A lower bound worked in full for FPC, (4e, 4o)

The model geometry is Cs, with these bond lengths in Å: C–P 1.68; P–F 1.62. Angle: F–P–C 108°. H is the Coulomb Hamiltonian of 4 electrons in the 4 natural orbitals of a ¹A′ CASSCF/def2-SVP solution, with 13 inner orbitals (10 a′, 3 a″) kept full.

Orbitals (Cs labels; main atomic weights):
1 (a′): σ(C–P); P 3p 40%, C 2p 35%
2 (a′): on C; C 2s 63%, C 2p 35%
3 (a′): C 2p
4 (a″): π*(C–P); C 2p 45%, P 3p 35%, non-valence 19%

With E_pq = Σ_σ a†_pσ a_qσ, and leaving out the constant energy of the nuclei and inner orbitals, H = Σ h_pq E_pq + ½ Σ (pq|rs)(E_pq E_rs − δ_qr E_ps). The integrals below, rounded to whole millihartrees (mEh), define this finite model, whose lower bounds say nothing about the continuum. Those not related to them by permutation symmetry are zero.
h₁₁ = −2192, h₂₂ = −1989, h₃₃ = −1823, h₄₄ = −1414, h₁₂ = 165, h₁₃ = −16, h₂₃ = 3
(11|11) = 642, (22|22) = 638, (33|33) = 629, (44|44) = 531, (11|22) = 403, (11|33) = 465, (11|44) = 433, (22|33) = 583, (22|44) = 538, (33|44) = 509
(12|12) = 9, (13|13) = 30, (14|14) = 10, (23|23) = 110, (24|24) = 98, (34|34) = 24
(11|12) = −4, (11|13) = 5, (12|13) = −1, (12|22) = −5, (12|23) = 2, (12|33) = −22, (12|44) = −10, (13|22) = 6, (13|23) = −33, (13|33) = 7, (13|44) = 3, (14|24) = −8, (14|34) = 1, (22|23) = −3, (23|33) = −3, (23|44) = −2, (24|34) = −1

Enclose its lowest singlet energy E by a trial state and a certificate short enough to check.

Energy bounds are rounded outwards (lower ones down, upper ones up), and floors on eigenvalues and the certificate's constant are rounded down. Gaps come from the printed energies.

The determinant Φ with occupations |2200⟩ has E₀ = 2h₁₁ + 2h₂₂ + (11|11) + (22|22) + 4(11|22) − 2(12|12) = −5488. These orthogonal functions have its spin:
E₃₂²Φ/2, with coupling to Φ (23|23) = 110, lies −2h₂₂ + 2h₃₃ − (22|22) + (33|33) − 4(11|22) + 4(11|33) + 2(12|12) − 2(13|13) = 529 above it
E₄₂²Φ/2, with coupling to Φ (24|24) = 98, lies −2h₂₂ + 2h₄₄ − (22|22) + (44|44) − 4(11|22) + 4(11|44) + 2(12|12) − 2(14|14) = 1161 above it
E₃₁²Φ/2, with coupling to Φ (13|13) = 30
On Φ and these, H − E₀ has the lower triangle [0; 110, 529; 98, 24, 1161; 30, 9, 0, 1243]. The coefficients 1, −0.19, −0.08, −0.02 give E ≤ −5488 − 30.8575/1.0429 ≤ −5517.58. Full CI, which is numerically exact, gives E ≤ −5517.702, so the correlation energy E₀ − E is 29.702 mEh.

On 4 electrons, H is a sum over pairs of K = (h + h′)/3 + v, where h and h′ act on the pair's two electrons and v is their repulsion. A singlet has on average 3 singlet and 3 triplet pairs. Each costs at least K's lowest eigenvalue for its spin (the D condition). The normalized pair 11 has 2×(−2192)/3 + 642 = −819.3, and 12 has (−2192 − 1989)/3 + 403 ± 9. Here are K's blocks, as rounded lower triangles, each with a floor on its eigenvalues that was proved by exact elimination.
Singlet 11, 12, 13, 22, 23, 33, 44: [−819.3; 72.1, −981.7; −0.5, 0, −843.3; 9.0, 70.7, 2.8, −688.0; −1.4, 2.7, 0, −2.8, −577.7; 30.0, −46.7, 2.4, 110.0, −2.8, −586.3; 10.0, −11.3, 1.4, 98.0, −1.4, 24.0, −411.7] ≥ −1035.8
Singlet 14, 24, 34: [−759.0; 37.0, −498.3; −1.3, −2.0, −546.0] ≥ −764.2
Triplet 12, 13, 23: [−999.7; 2.0, −903.3; 1.3, 66.0, −797.7] ≥ −999.8
Triplet 14, 24, 34: [−779.0; 53.0, −694.3; −3.3, 0, −594.0] ≥ −804.6
So E ≥ −3×1035.8 − 3×999.8 = −6106.8, a gap of 1983% of the correlation energy.

Holes give the Q condition. The full shell has the Fock elements F₁₁ = −2192 + 642 + 2×403 − 9 + 2×465 − 30 + 2×433 − 10 = 1003, F₂₂ = −1989 + 638 + 2×403 − 9 + 2×583 − 110 + 2×538 − 98 = 1480, F₃₃ = −1823 + 629 + 2×465 − 30 + 2×583 − 110 + 2×509 − 24 = 1756, F₄₄ = −1414 + 531 + 2×433 − 10 + 2×538 − 98 + 2×509 − 24 = 1945, F₁₂ = 133, F₁₃ = 11 and F₂₃ = −5, and the energy tr(h + F) = −1234. Its 4 holes have −F for h and the same repulsion, and form 3 singlet and 3 triplet pairs.
Singlet 11, 12, 13, 22, 23, 33, 44: [−26.7; −68.4, −415.7; 1.9, 0.7, −424.7; 9.0, −69.8, 2.8, −348.7; −1.4, 4.3, −99.3, −1.9, −385.7; 30.0, −46.7, 4.7, 110.0, −1.9, −541.7; 10.0, −11.3, 1.4, 98.0, −1.4, 24.0, −765.7] ≥ −787.8
Singlet 14, 24, 34: [−539.7; −62.3, −505.7; 0.3, −1.3, −700.7] ≥ −700.8
Triplet 12, 13, 23: [−433.7; 2.7, −484.7; −0.3, −33.3, −605.7] ≥ −614.3
Triplet 14, 24, 34: [−559.7; −46.3, −701.7; −1.7, 0.7, −748.7] ≥ −748.8
So E ≥ −1234 − 3×787.8 − 3×748.8 = −5843.8, a gap of 1098%.

Subtracting squares first does better. Let γ_pq = ⟨E_pq⟩ and Γ_pq,rs = Σ_στ ⟨a†_pσ a†_qτ a_sτ a_rσ⟩ = Γ_qp,sr = Γ_rs,pq in a real state, so that ⟨H⟩ = Σ h_pq γ_pq + ½ Σ (pr|qs) Γ_pq,rs. ‖B‖² is ⟨B†B⟩ summed over any spin components, P†_pq = a†_p↑a†_q↓ + a†_q↑a†_p↓ (one term if p = q), T†_pq creates a normalized triplet pair, and σ_pq = a†_p σ a_q with Pauli's matrices.
s₁ = ‖P†₁₁ + 0.05P†₃₃ + 0.03P†₂₂ + 0.03P†₄₄‖² = 1.0043 − γ₁₁ − 0.0009γ₂₂ − 0.0025γ₃₃ − 0.0009γ₄₄ + 0.5Γ₁₁,₁₁ + 0.00045Γ₂₂,₂₂ + 0.00125Γ₃₃,₃₃ + 0.00045Γ₄₄,₄₄ + 0.03Γ₁₁,₂₂ + 0.05Γ₁₁,₃₃ + 0.03Γ₁₁,₄₄ + 0.0015Γ₂₂,₃₃ + 0.0009Γ₂₂,₄₄ + 0.0015Γ₃₃,₄₄
s₂ = ‖T†₁₃ + 0.02T†₁₂‖² = 3.0012 − 1.5006γ₁₁ − 0.0006γ₂₂ − 1.5γ₃₃ − 0.06γ₂₃ + 0.0002Γ₁₂,₁₂ − 0.0002Γ₁₂,₂₁ + 0.5Γ₁₃,₁₃ − 0.5Γ₁₃,₃₁ + 0.02Γ₁₂,₁₃ − 0.02Γ₁₂,₃₁
s₃ = ‖σ₁₂ − 0.77σ₂₂ − 0.01σ₂₃‖² = 4.7787γ₂₂ + 0.0003γ₃₃ + 0.0462γ₂₃ − 2Γ₁₂,₁₂ − Γ₁₂,₂₁ − 1.7787Γ₂₂,₂₂ − 0.0002Γ₂₃,₂₃ − 0.0001Γ₂₃,₃₂ + 4.62Γ₁₂,₂₂ + 0.06Γ₁₃,₂₂ − 0.0462Γ₂₂,₂₃
s₄ = ‖P†₂₂ − 0.47P†₁₂ + 0.2P†₃₃ + 0.06P†₄₄‖² = 1.4854 − 0.2209γ₁₁ − 1.2209γ₂₂ − 0.04γ₃₃ − 0.0036γ₄₄ + 0.94γ₁₂ + 0.2209Γ₁₂,₁₂ + 0.2209Γ₁₂,₂₁ + 0.5Γ₂₂,₂₂ + 0.02Γ₃₃,₃₃ + 0.0018Γ₄₄,₄₄ − 0.94Γ₁₂,₂₂ − 0.188Γ₁₂,₃₃ − 0.0564Γ₁₂,₄₄ + 0.2Γ₂₂,₃₃ + 0.06Γ₂₂,₄₄ + 0.012Γ₃₃,₄₄
s₅ = ‖E₁₃ − 0.24E₂₃ + 0.05E₃₁ − 0.05E₃₂‖² = 0.0025γ₁₁ + 0.0025γ₂₂ + 1.0576γ₃₃ − 0.005γ₁₂ + 1.0025Γ₁₃,₃₁ + 0.0601Γ₂₃,₃₂ + 0.1Γ₁₁,₃₃ − 0.124Γ₁₂,₃₃ − 0.485Γ₁₃,₃₂ + 0.024Γ₂₂,₃₃
s₆ = ‖σ₂₄ − 0.09σ₄₂‖² = 0.0243γ₂₂ + 3γ₄₄ − 2.0162Γ₂₄,₂₄ − 1.0081Γ₂₄,₄₂ + 0.54Γ₂₂,₄₄
s₇ = ‖T†₁₂ − 0.02T†₁₃‖² = 3.0012 − 1.5006γ₁₁ − 1.5γ₂₂ − 0.0006γ₃₃ + 0.06γ₂₃ + 0.5Γ₁₂,₁₂ − 0.5Γ₁₂,₂₁ + 0.0002Γ₁₃,₁₃ − 0.0002Γ₁₃,₃₁ − 0.02Γ₁₂,₁₃ + 0.02Γ₁₂,₃₁
s₈ = ‖σ₂₂ + 0.78σ₁₂ + 0.41σ₂₃‖² = 4.8252γ₂₂ + 0.5043γ₃₃ + 2.46γ₂₃ − 1.2168Γ₁₂,₁₂ − 0.6084Γ₁₂,₂₁ − 3Γ₂₂,₂₂ − 0.3362Γ₂₃,₂₃ − 0.1681Γ₂₃,₃₂ − 4.68Γ₁₂,₂₂ − 1.9188Γ₁₃,₂₂ − 2.46Γ₂₂,₂₃
s₉ = ‖E₂₃ + 0.25E₁₃ + 0.2E₃₂ + 0.01E₃₁‖² = 0.0001γ₁₁ + 0.04γ₂₂ + 1.0625γ₃₃ + 0.004γ₁₂ + 0.0626Γ₁₃,₃₁ + 1.04Γ₂₃,₃₂ + 0.005Γ₁₁,₃₃ + 0.12Γ₁₂,₃₃ + 0.504Γ₁₃,₃₂ + 0.4Γ₂₂,₃₃

In ⟨H⟩ − 249s₁ − 123.3s₂ − 66.6s₃ − 325s₄ − 78s₅ − 131.9s₆ − 7.4s₇ − s₈ − 10s₉, these coefficients change:
constant: −1.0043×249 − 3.0012×123.3 − 1.4854×325 − 3.0012×7.4 ≥ −1125.09
γ₁₁: −2192 + 249 + 1.5006×123.3 + 0.2209×325 − 0.0025×78 + 1.5006×7.4 − 0.0001×10 ≈ −1675.28
γ₂₂: −1989 + 0.0009×249 + 0.0006×123.3 − 4.7787×66.6 + 1.2209×325 − 0.0025×78 − 0.0243×131.9 + 1.5×7.4 − 4.8252×1 − 0.04×10 ≈ −1907.7
γ₃₃: −1823 + 0.0025×249 + 1.5×123.3 − 0.0003×66.6 + 0.04×325 − 1.0576×78 + 0.0006×7.4 − 0.5043×1 − 1.0625×10 ≈ −1718.07
γ₄₄: −1414 + 0.0009×249 + 0.0036×325 − 3×131.9 ≈ −1808.31
γ₁₂: 330 − 0.94×325 + 0.005×78 − 0.004×10 = 24.85
γ₂₃: 6 + 0.06×123.3 − 0.0462×66.6 − 0.06×7.4 − 2.46×1 ≈ 7.42
Γ₁₁,₁₁: 321 − 0.5×249 = 196.5
Γ₁₂,₁₂: 403 − 0.0002×123.3 + 2×66.6 − 0.2209×325 − 0.5×7.4 + 1.2168×1 ≈ 461.9
Γ₁₂,₂₁: 9 + 0.0002×123.3 + 66.6 − 0.2209×325 + 0.5×7.4 + 0.6084×1 ≈ 8.14
Γ₁₃,₁₃: 465 − 0.5×123.3 − 0.0002×7.4 ≈ 403.35
Γ₁₃,₃₁: 30 + 0.5×123.3 − 1.0025×78 + 0.0002×7.4 − 0.0626×10 ≈ 12.83
Γ₂₂,₂₂: 319 − 0.00045×249 + 1.7787×66.6 − 0.5×325 + 3×1 ≈ 277.85
Γ₂₃,₂₃: 583 + 0.0002×66.6 + 0.3362×1 ≈ 583.35
Γ₂₃,₃₂: 110 + 0.0001×66.6 − 0.0601×78 + 0.1681×1 − 1.04×10 ≈ 95.09
Γ₂₄,₂₄: 538 + 2.0162×131.9 ≈ 803.94
Γ₂₄,₄₂: 98 + 1.0081×131.9 ≈ 230.97
Γ₃₃,₃₃: 314.5 − 0.00125×249 − 0.02×325 ≈ 307.69
Γ₄₄,₄₄: 265.5 − 0.00045×249 − 0.0018×325 ≈ 264.8
Γ₁₁,₂₂: 9 − 0.03×249 = 1.53
Γ₁₁,₃₃: 30 − 0.05×249 − 0.1×78 − 0.005×10 = 9.7
Γ₁₁,₄₄: 10 − 0.03×249 = 2.53
Γ₁₂,₁₃: −0.02×123.3 + 0.02×7.4 ≈ −2.32
Γ₁₂,₂₂: −10 − 4.62×66.6 + 0.94×325 + 4.68×1 ≈ −7.51
Γ₁₂,₃₁: −2 + 0.02×123.3 − 0.02×7.4 ≈ 0.32
Γ₁₂,₃₃: −66 + 0.188×325 + 0.124×78 − 0.12×10 ≈ 3.57
Γ₁₂,₄₄: −16 + 0.0564×325 = 2.33
Γ₁₃,₂₂: 4 − 0.06×66.6 + 1.9188×1 ≈ 1.92
Γ₁₃,₃₂: −66 + 0.485×78 − 0.504×10 = −33.21
Γ₂₂,₂₃: −6 + 0.0462×66.6 + 2.46×1 ≈ −0.46
Γ₂₂,₃₃: 110 − 0.0015×249 − 0.2×325 − 0.024×78 − 0.4×10 ≈ 38.75
Γ₂₂,₄₄: 98 − 0.0009×249 − 0.06×325 − 0.54×131.9 ≈ 7.05
Γ₃₃,₄₄: 24 − 0.0015×249 − 0.012×325 ≈ 19.73
Sharing each, unrounded, among its equal moments gives new integrals, and a new K.
Singlet 11, 12, 13, 22, 23, 33, 44: [−723.85; 0.20, −724.28; −0.47, 0.24, −714.93; 1.53, 0.55, 1.36, −716.10; −1.41, 2.67, −34.46, 1.42, −530.15; 9.70, 2.53, 2.36, 38.75, −2.49, −530.00; 2.53, 1.65, 1.41, 7.05, −1.41, 19.73, −675.93] ≥ −724.76
Singlet 14, 24, 34: [−718.19; −13.86, −203.76; −1.33, −1.76, −642.46] ≥ −718.60
Triplet 12, 13, 23: [−740.56; −0.08, −740.60; 1.33, −1.25, −720.32] ≥ −740.68
Triplet 14, 24, 34: [−738.19; 2.14, −665.70; −3.33, 0.24, −690.46] ≥ −738.49
So E ≥ −1125.09 − 3×724.76 − 3×740.68 = −5521.41, a gap of 12%, and with the short trial state −5521.41 ≤ E ≤ −5517.58.

What each square buys, with the weights optimized afresh each time:
square | E ≥ with those up to it | E ≥ with all but it
s₁ | −5978 | −5734
s₂ | −5923 | −5605.7
s₃ | −5831 | −5846
s₄ | −5601.9 | −5697.1
s₅ | −5531.9 | −5538.0
s₆ | −5523.5 | −5530.7
s₇ | −5522.4 | −5521.7
s₈ | −5521.7 | −5522.1
s₉ | −5521.0 | −5521.7

A semidefinite program over all squares of aa, a†a† and a†a (DQG) certifies −5517.738 (a gap of 0.12%, in 0.03 s). Adding T1 and T2′, the sums of two squares of cubic operators whose three-electron terms cancel, gives −5517.703 (exact but for rounding).